A lower bound from overlapping impurity models for an eight-site piece of the square lattice in the Hubbard model

The sites, with one orbital each, lie on a square grid:

     1       2
 3   4   5   6   7
         8

The seven nearest-neighbour bonds are 3–4–5–6–7, 1–4, 2–6 and 5–8. The Hamiltonian is H = −t Σ hᵢⱼ + U Σ nᵢ↑nᵢ↓, where hᵢⱼ = Σσ (c†ᵢσ cⱼσ + h.c.) hops along a bond. Here t = 1 and U = 2, so energies are in units of t.

We bound E₀, the lowest energy of this finite lattice model with eight electrons, by writing H as small impurity models plus free electrons.

Bounds are rounded outwards (lower ones down, upper ones up). Gaps and their percentages come from the printed numbers.

The one-electron levels are ±2.136, ±1.414, ±0.662 and 0 (twice), so eight free electrons leave an open shell, with two in the two orbitals at 0. The best determinant found, with Sᶻ = 1, gives −5.181 and a Lanczos vector of spin 1 over 4900 determinants gives E₀ ≤ −5.584. The difference, 0.403, serves as the correlation energy.

Let P be the spin-summed density matrix of free electrons at a temperature τ. For τ = 0.3, the best of seven tried for single sites, the chemical potential is 0.00 and the occupations, each rounded from its full value, are over 1.99, 1.98, 1.80, 1.00 (×2), 0.20, 0.02 and under 0.01. In P, site i is tied to just one other orbital, its bath fᵢ ∝ Σ Pᵢⱼcⱼ over j ≠ i. Since 2n↑n↓ = (n − 1)² + (n − 1), we take from H, for each site, the two-orbital piece (nᵢ − 1)² − vΣσ(c†ᵢσfᵢσ + h.c.), with fᵢ normalized. What remains has no interaction, and the lowest energies of all the parts add up to a lower bound, although the fᵢ overlap. A piece's lowest energy is 0.5 − √(0.25 + 4v²). Below, fᵢ is row i of 100P, rounded and without its smallest entries, for the first of the equivalent sites; v is tuned; and the slack is the piece's mean in the symmetry-averaged trial state less its bound.

sites | fᵢ ∝ | v | energy ≥ | slack
1, 2, 3, 7 | 63c₄ − 18c₈ − 6c₆ | 0.2 | −0.1404 | 0.097
4, 6 | 63c₁ + 63c₃ + 39c₅ − 6c₂ − 6c₇ | 0.92 | −1.4068 | 0.068
5 | 75c₈ + 39c₄ + 39c₆ | 0.52 | −0.6540 | 0.051
8 | 75c₅ − 18c₁ − 18c₂ − 18c₃ − 18c₇ | 0.27 | −0.2360 | 0.049

The 8 pieces add up to at least −4.2652. H's one-body matrix less theirs has eigenvalues e = ±0.8226, ±0.1980, ±0.0068 and 0 (twice), and the remainder is Σ e(n − 1) over those orbitals. With 8 electrons Σ e(n − 1) is at least −2.055, so E₀ ≥ −2.055 − 4.2652 = −6.3202. The 8 pieces' slacks add up to 0.624, which is 85% of the 0.7362 between this and the upper bound.

With P unrounded, τ sets how far the baths reach. A piece can also be a bond with its baths (orthogonalized to it and each other), any one-body terms and tuned shares of U. Each bound is found and verified in about 0.1 s for sites and 0.5 s for bonds, and gaps are shares of the correlation energy.

τ | neighbours' share of Σ Pᵢⱼ², i ≠ j | E₀ ≥ from 8 sites | gap | E₀ ≥ from 7 bonds | gap
0.1 | 91% | −6.358 | 192% | −5.707 | 31%
0.2 | 92% | −6.338 | 187% | −5.707 | 31%
0.3 | 94% | −6.315 | 181% | −5.714 | 32%
0.5 | 97% | −6.334 | 186% | −5.726 | 35%
0.7 | 99% | −6.392 | 200% | −5.733 | 37%
1 | 99.5% | −6.474 | 221% | −5.740 | 39%
2 | >99.9% | −6.596 | 251% | −5.770 | 46%

At τ = 0.1, the 9 connected triples with their baths (up to six orbitals, 14 s) give E₀ ≥ −5.634, a gap of 12%. Without baths, the bounds and gaps are −8.425 (705%) for sites, −7.344 (437%) for bonds, −6.539 (237%) for triples and −5.688 (26%) for connected sets of four. At best, −5.634 ≤ E₀ ≤ −5.584. At other U, the best of those temperatures give:

U | best determinant | E₀ ≤ | τ | E₀ ≥ from sites | gap | τ | E₀ ≥ from bonds | gap
0.5 | −7.5569 | −7.5914 | 0.1 | −7.8054 | 620% | 0.1 | −7.6187 | 79%
1 | −6.711 | −6.842 | 0.2 | −7.248 | 310% | 0.1 | −6.899 | 44%
4 | −3.221 | −3.862 | 0.7 | −4.900 | 162% | 1 | −4.076 | 33%
8 | −1.714 | −2.226 | 2 | −3.142 | 179% | 2 | −2.431 | 40%